Choosing moments to bound the energy of a six-site piece of the square lattice in the Hubbard model

The sites, with one orbital each, lie on a square grid:

 1   2   3   4
 5   6

The six nearest-neighbour bonds are 1–2–3–4, 5–6, 1–5 and 2–6. The Hamiltonian is H = −Σ tᵢⱼhᵢⱼ + U Σ nᵢ↑nᵢ↓, where hᵢⱼ = Σσ (c†ᵢσ cⱼσ + h.c.) hops along a bond. The hopping tᵢⱼ is 2 on 2–3, and 1 on the other bonds, with U = 8.

E₀ is the lowest energy of this finite lattice model with six electrons. Which of 11 families of constraints raise a lower bound on it most?

Bounds are rounded outwards (lower ones down, upper ones up). Unless stated otherwise, gaps and percentages come from the printed numbers.

The one-electron levels are ±2.715, ±1.276 and 0 (twice), so six free electrons leave an open shell, with two in the two orbitals at 0, at a total of −7.98. With the interaction, the best determinant found, which breaks spin symmetry with |n↑ − n↓| up to 0.97, gives E₀ ≤ −2.1718, and a Lanczos vector of spin 0 over 400 determinants gives E₀ ≤ −2.8564. Their difference, 0.6846, serves as the correlation energy.

A ground state makes the matrix ⟨A†B⟩ positive semidefinite for A, B in any list of operators, and has ⟨A†(Σnᵢ − 6)⟩ = 0, so the least ⟨H⟩ under these conditions is a lower bound. The first list has 1, cᵢσ, nᵢ, nᵢ↑nᵢ↓, cᵢ↑cᵢ↓, the spins Sᵢ and their adjoints. Averaging over spin rotations, particle–hole conjugation and the symmetry (1↔6) leaves 55 unknown moments, and the bound is −7.9821, which up to rounding is no better than dropping the interaction. No state has the optimal moments found. They make site 3 empty, single and double with probabilities p₀ = 0.000, p₁ = 1.000 and p₂ = 0.000, for which Cauchy–Schwarz limits √(⟨h₂₃⟩² + ⟨h₃₄⟩²) to √(8p₁)(√p₀ + √p₂) = 0.00, yet they have √(1.581² + 1.080²) = 1.91.

At site 2 the equations of motion are
  [c₂↑, H] = −c₁↑ − 2c₃↑ − c₆↑ + 8n₂↓c₂↑,
  [n₂↓c₂↑, H] = 8n₂↓c₂↑ − (n₂↓c₁↑ − S⁻₂c₁↓ + c†₁↓c₂↑c₂↓) − 2(n₂↓c₃↑ − S⁻₂c₃↓ + c†₃↓c₂↑c₂↓) − (n₂↓c₆↑ − S⁻₂c₆↓ + c†₆↓c₂↑c₂↓).
They suggest some of these 11 candidates, each taken together with adjoints, spin-rotated images and i ↔ j:
- Hubbard operators: nᵢ↓cᵢ↑ on the 6 sites
- bond hops: c†ᵢσ cⱼσ′ on the 6 bonds
- bond pairs: cᵢσ cⱼσ′ on the 6 bonds
- spin-dressed electrons: Sᶻᵢcⱼ↑ + S⁻ᵢcⱼ↓ on the 6 bonds
- charge-dressed electrons: nᵢcⱼ↑ on the 6 bonds
- pair-dressed holes: c†ⱼ↓cᵢ↑cᵢ↓ on the 6 bonds
- exchange operators: Sᵢ·Sⱼ on the 6 bonds
- assisted hops: Σσ (nᵢ,−σ − ½)c†ᵢσ cⱼσ on the 6 bonds
- distant spin dressings: Sᶻᵢcₖ↑ + S⁻ᵢcₖ↓ on the 5 pairs i, k two bonds apart
- distant pairs: cᵢσ cₖσ′ on the 5 pairs i, k two bonds apart
- three-site density matrices: ρ ⪰ 0 on the 7 connected triples

Each round tries every candidate left. The table gives the share of the remaining gap that it closes, and the best is kept. A row ends when its family is kept. We stop after six rounds. Figures for sets whose bounds aren't printed use unrounded values.

candidate | round 1 | round 2 | round 3 | round 4 | round 5 | round 6
Hubbard operators | 88% | 46%
bond hops | 83% | 33% | 17% | 18% | 11% | 1%
bond pairs | 61% | 33% | 26% | 22% | 17% | 1%
spin-dressed electrons | 0% | 44% | 72%
charge-dressed electrons | 74% | 3% | 22% | 28% | 26% | 20%
pair-dressed holes | 59% | 0% | 29% | 35% | 34%
exchange operators | 0% | 21% | 12% | 0% | 0% | 0%
assisted hops | 58% | 25% | 25% | 3% | 1% | 0.1%
distant spin dressings | 0% | 5% | 33% | 35%
distant pairs | 0% | 4% | 0% | 0% | 0% | 0%
three-site density matrices | 92%

round | added | moments | largest block | seconds for the kept set | E₀ ≥ | gap/correlation energy
1 | three-site density matrices | 212 | 8 | 0.2 | −3.2661 | 60%
2 | Hubbard operators | 216 | 10 | 0.2 | −3.0785 | 32%
3 | spin-dressed electrons | 236 | 18 | 0.2 | −2.9183 | 9.0%
4 | distant spin dressings | 280 | 25 | 0.2 | −2.8966 | 5.9%
5 | pair-dressed holes | 326 | 33 | 0.2 | −2.8831 | 3.9%
6 | charge-dressed electrons | 388 | 41 | 0.2 | −2.8777 | 3.1%

The spin-dressed electrons work together with the three-site density matrices: they raise the bound by under 0.001 in round 1, but by 0.182 in round 2. Once the three-site density matrices are in, the gain from Hubbard operators falls from 4.493 to 0.1876. Leaving one family out of the final set multiplies its gap by 1.67 (three-site density matrices), 5.6 (Hubbard operators), 3.7 (spin-dressed electrons), 1.73 (distant spin dressings), 1.40 (pair-dressed holes) and 1.25 (charge-dressed electrons).

Here are some uncertified moments of the optima found, beside the symmetry-averaged trial state's.

moment | round 1 | round 2 | round 6 | trial state
⟨n₁↑n₁↓⟩ | 0.052 | 0.035 | 0.030 | 0.029
⟨n₂↑n₂↓⟩ | 0.076 | 0.082 | 0.084 | 0.084
⟨n₃↑n₃↓⟩ | 0.076 | 0.079 | 0.079 | 0.079
⟨n₄↑n₄↓⟩ | 0.021 | 0.016 | 0.016 | 0.015
⟨n₅↑n₅↓⟩ | 0.056 | 0.037 | 0.037 | 0.037
⟨h₁₂⟩ | 0.680 | 0.531 | 0.402 | 0.381
⟨h₁₅⟩ | 0.836 | 0.650 | 0.639 | 0.636
⟨h₂₃⟩ | 1.136 | 1.253 | 1.259 | 1.268
⟨h₃₄⟩ | 0.632 | 0.479 | 0.489 | 0.476
⟨S₁·S₂⟩ | −0.376 | −0.267 | −0.187 | −0.178
⟨S₁·S₅⟩ | −0.425 | −0.454 | −0.447 | −0.451
⟨S₂·S₃⟩ | −0.442 | −0.523 | −0.524 | −0.529
⟨S₃·S₄⟩ | −0.389 | −0.278 | −0.255 | −0.247

The mean occupations per one-electron orbital, each rounded on its own, are:

level | round 1 | round 2 | round 6 | trial state
−2.715 | 1.800 | 1.738 | 1.714 | 1.712
−1.276 | 1.623 | 1.526 | 1.476 | 1.462
0.000 | 1.000 | 1.000 | 1.000 | 1.000
1.276 | 0.377 | 0.474 | 0.524 | 0.538
2.715 | 0.200 | 0.263 | 0.286 | 0.288

With the multipliers checked in interval arithmetic, the families kept give −2.8777 ≤ E₀ ≤ −2.8564. For other values of U, here is the bracket with the first list and Hubbard operators, and the share of it that one more family closes.

U | −8 | −2 | 1 | 2 | 4 | 16
E₀ ≤ | −26.856 | −11.891 | −6.839 | −5.891 | −4.469 | −1.580
E₀ ≥ | −27.490 | −12.263 | −7.054 | −6.263 | −5.030 | −2.067
bond hops | 2% | 0.1% | 0% | 0.2% | 1% | 4%
bond pairs | 0% | 0% | 0% | 0% | 0% | 0%
spin-dressed electrons | 16% | 18% | 72% | 72% | 68% | 66%
charge-dressed electrons | 25% | 19% | 8% | 11% | 16% | 20%
pair-dressed holes | 23% | 15% | 7% | 8% | 8% | 4%
exchange operators | 0% | 0% | 0% | 0% | 0% | 0%
assisted hops | 0% | 0% | 0% | 0% | 0% | 0%
distant spin dressings | 10% | 34% | 70% | 65% | 53% | 20%
distant pairs | 0% | 0% | 0% | 0% | 0% | 0%
three-site density matrices | 60% | 60% | 62% | 63% | 63% | 72%